Forces and potentials from energy bounds for ¹A₁, ³T₂ and ¹T₂ in two electrons on five charges 5/4 (centred tetrahedron, R = 1.5 bohr)

Two electrons move in the continuum around fixed point charges: X(2), X(3), X(4) and X(5) form a regular tetrahedron, at a distance R from X(1) at its centre, where R = 1.5. In atomic units Ĥ = h₁ + h₂ + 1/r₁₂, with h = −∇²/2 − (5/4)/r_X(1) − (5/4)/r_X(2) − (5/4)/r_X(3) − (5/4)/r_X(4) − (5/4)/r_X(5). Energies omit the Coulomb energy among the centres, 4·(25/16)/1.5 + 6·(25/16)/2.4495 ≈ 7.994. The point group is Td, with X(1) at (0, 0, 0) and X(2) at (0.87, 0.87, 0.87) and the others placed by symmetry. In each of the sectors ¹A₁ (totally symmetric), ³T₂ (transforming like z) and ¹T₂, the levels are E₀ ≤ E₁ ≤ …, with each multiplet counted once. What does an enclosure of E₀ prove about the exact state?

Bounds are rounded outwards (lower ones and ρ down, upper ones up), and the factor 2λ + 2c − s is rounded up. Relative widths come from the printed numbers.

Certified lower bounds on the levels of h include −4.056 (1a₁), −2.950 (1t₂), −2.322 (2a₁), −1.948 (2t₂) and −1.490 (3t₂). Their sums bound the levels of Ĥ, as the repulsion is positive. Bazley's projection, 1/r₁₂ ≥ (Q r₁₂ Q)⁻¹ with Q spanned by the pairs of 36 orbitals, restores part of it:

sector | some low configurations without repulsion | Bazley's E₀ ≥ | Bazley's E₁ ≥
¹A₁ | (1a₁)² −8.112, 1a₁ 2a₁ −6.378, (1t₂)² −5.900 | −7.311 | −5.734
³T₂ | 1a₁ 1t₂ −7.006, 1a₁ 2t₂ −6.004, 1a₁ 3t₂ −5.546 | −6.479 | −5.533
¹T₂ | 1a₁ 1t₂ −7.006, 1a₁ 2t₂ −6.004, (1t₂)² −5.900 | −6.335 | −5.537

A normalized ψ of K correlated Gaussians has λ = ⟨Ĥ⟩ and r = (Ĥ − λ)ψ. Even with half its kinetic energy, h is certified to stay above −5.1. So with T the electrons' kinetic energy and any s > 0, Ĥ + c ≥ (T + s)/2 for c = 10.2 + s/2. Given ρ ≤ E₁ and μ ≥ ⟨r|(Ĥ + c)⁻¹|r⟩, the weighted Temple inequality bounds λ − E₀ by ε = μ(ρ + c)/(ρ − λ). Where Bazley's bound on E₀ is closer, ε is the distance to that. The part χ of ψ orthogonal to the exact state lies above ρ and has ⟨χ|Ĥ − E₀|χ⟩ ≤ ε, so ‖χ‖² ≤ b = ε/(ρ − λ) and ⟨χ|T|χ⟩ ≤ τ = 2ε + (2λ + 2c − s)b. By hydrogen's inequality ⟨χ|1/r|χ⟩ ≤ ‖χ‖‖∇χ‖, its 1/r₁₂ is at most √(bτ), and its Σ1/r over both electrons twice that. For an operator A ≥ 0, √⟨A⟩ obeys the triangle inequality, so the exact mean lies between the two values (√⟨ψ|A|ψ⟩ ± √⟨χ|A|χ⟩)², once the larger is divided by 1 − b. Each step is rounded outwards, with μ covering the rounding of λ, and each ± has one more unit in its last digit for the rounding of the root before it. Each Σ1/r is averaged over equivalent centres.

¹A₁ has ρ = −5.734, s = 2 and c = 11.2. Some smaller bases give:

K | λ | μ | ε | b | τ | √(T in ψ) ± √τ | exact T
8 | −7.2776 | 0.0127 | 0.0334 | 0.0217 | 0.194 | 1.371 ± 0.442 | [0.8, 3.4]
16 | −7.28198 | 0.00238 | 0.00841 | 0.00544 | 0.0486 | 1.373 ± 0.222 | [1.3, 2.6]
32 | −7.282806 | 0.000249 | 0.000879 | 0.000568 | 0.00508 | 1.3738 ± 0.0714 | [1.69, 2.09]

At K = 64 (64 s), λ = −7.2828915 and μ = 2.34×10⁻⁵. Rounding up, ε = 0.0000826, b = 0.0000826/1.5488915 = 5.34×10⁻⁵, τ = 2·0.0000826 + 5.84·5.34×10⁻⁵ = 0.000478 and √(bτ) = 0.000160.

A | mean in ψ | its root ± √(bound in χ) | exact mean | relative width
T | 1.88749 | 1.3739 ± 0.0220 | [1.82, 1.95] | 6.9%
1/r₁₂ | 0.74652 | 0.8640 ± 0.0128 | [0.724, 0.769] | 6.0%
Σ1/r_X(1) | 2.50727 | 1.5834 ± 0.0180 | [2.45, 2.57] | 4.8%
Σ1/r_X(2) | 1.35656 | 1.1647 ± 0.0180 | [1.314, 1.399] | 6.3%

³T₂ has ρ = −5.533, s = 2 and c = 11.2. Some smaller bases give:

K | λ | μ | ε | b | τ | √(T in ψ) ± √τ | exact T
16 | −6.4705 | 0.00386 | 0.0085 | 0.00907 | 0.0847 | 1.535 ± 0.293 | [1.5, 3.4]
32 | −6.47192 | 0.000592 | 0.00358 | 0.00382 | 0.0357 | 1.536 ± 0.190 | [1.8, 3.0]
64 | −6.472139 | 8.62×10⁻⁵ | 0.000521 | 0.000555 | 0.00519 | 1.5356 ± 0.0722 | [2.14, 2.59]

At K = 128 (90 s), λ = −6.4721679 and μ = 1.14×10⁻⁵. Rounding up, ε = 0.0000688, b = 0.0000688/0.9391679 = 7.33×10⁻⁵, τ = 2·0.0000688 + 7.46·7.33×10⁻⁵ = 0.000685 and √(bτ) = 0.000225.

A | mean in ψ | its root ± √(bound in χ) | exact mean | relative width
T | 2.35799 | 1.5356 ± 0.0263 | [2.27, 2.44] | 7.2%
1/r₁₂ | 0.51324 | 0.7164 ± 0.0151 | [0.491, 0.536] | 8.8%
Σ1/r_X(1) | 2.01622 | 1.4199 ± 0.0214 | [1.95, 2.08] | 6.4%
Σ1/r_X(2) | 1.36462 | 1.1682 ± 0.0214 | [1.31, 1.42] | 8.1%

¹T₂ has ρ = −5.537, s = 2 and c = 11.2. Some smaller bases give:

K | λ | μ | ε | b | τ | √(T in ψ) ± √τ | exact T
16 | −6.3076 | 0.00688 | 0.0274 | 0.0356 | 0.333 | 1.545 ± 0.579 | [0.9, 4.7]
32 | −6.31020 | 0.00125 | 0.00916 | 0.0119 | 0.111 | 1.546 ± 0.335 | [1.4, 3.6]
64 | −6.31062 | 0.000173 | 0.00127 | 0.00165 | 0.0154 | 1.546 ± 0.126 | [2.01, 2.81]

At K = 128 (94 s), λ = −6.310680 and μ = 2.09×10⁻⁵. Rounding up, ε = 0.000153, b = 0.000153/0.773680 = 0.000198, τ = 2·0.000153 + 7.78·0.000198 = 0.00185 and √(bτ) = 0.000606.

A | mean in ψ | its root ± √(bound in χ) | exact mean | relative width
T | 2.39115 | 1.5463 ± 0.0432 | [2.25, 2.53] | 12%
1/r₁₂ | 0.62499 | 0.7906 ± 0.0248 | [0.586, 0.666] | 13%
Σ1/r_X(1) | 2.04314 | 1.4294 ± 0.0350 | [1.94, 2.15] | 10%
Σ1/r_X(2) | 1.35458 | 1.1639 ± 0.0350 | [1.27, 1.44] | 13%

The total energy E is E₀ ∈ [λ − ε, λ] plus the centres' own [7.9939, 7.9940]. The virial theorem gives the force on a uniform stretch, −R dE/dR = E + ⟨T⟩:

state | E | E + ⟨T⟩ | dE/dR | the frame tends to
¹A₁ | [0.7109, 0.7112] | [2.5309, 2.6612] | [−1.775, −1.687] | expand
³T₂ | [1.5216, 1.5219] | [3.7916, 3.9619] | [−2.65, −2.52] | expand
¹T₂ | [1.6830, 1.6834] | [3.9330, 4.2134] | [−2.81, −2.62] | expand

The exact means are ordered (with overlapping ones in braces) as follows.
T: ¹A₁ < {¹T₂, ³T₂}
1/r₁₂: ³T₂ < ¹T₂ < ¹A₁
Σ1/r_X(1): {¹T₂, ³T₂} < ¹A₁
Σ1/r_X(2): {¹T₂, ³T₂, ¹A₁}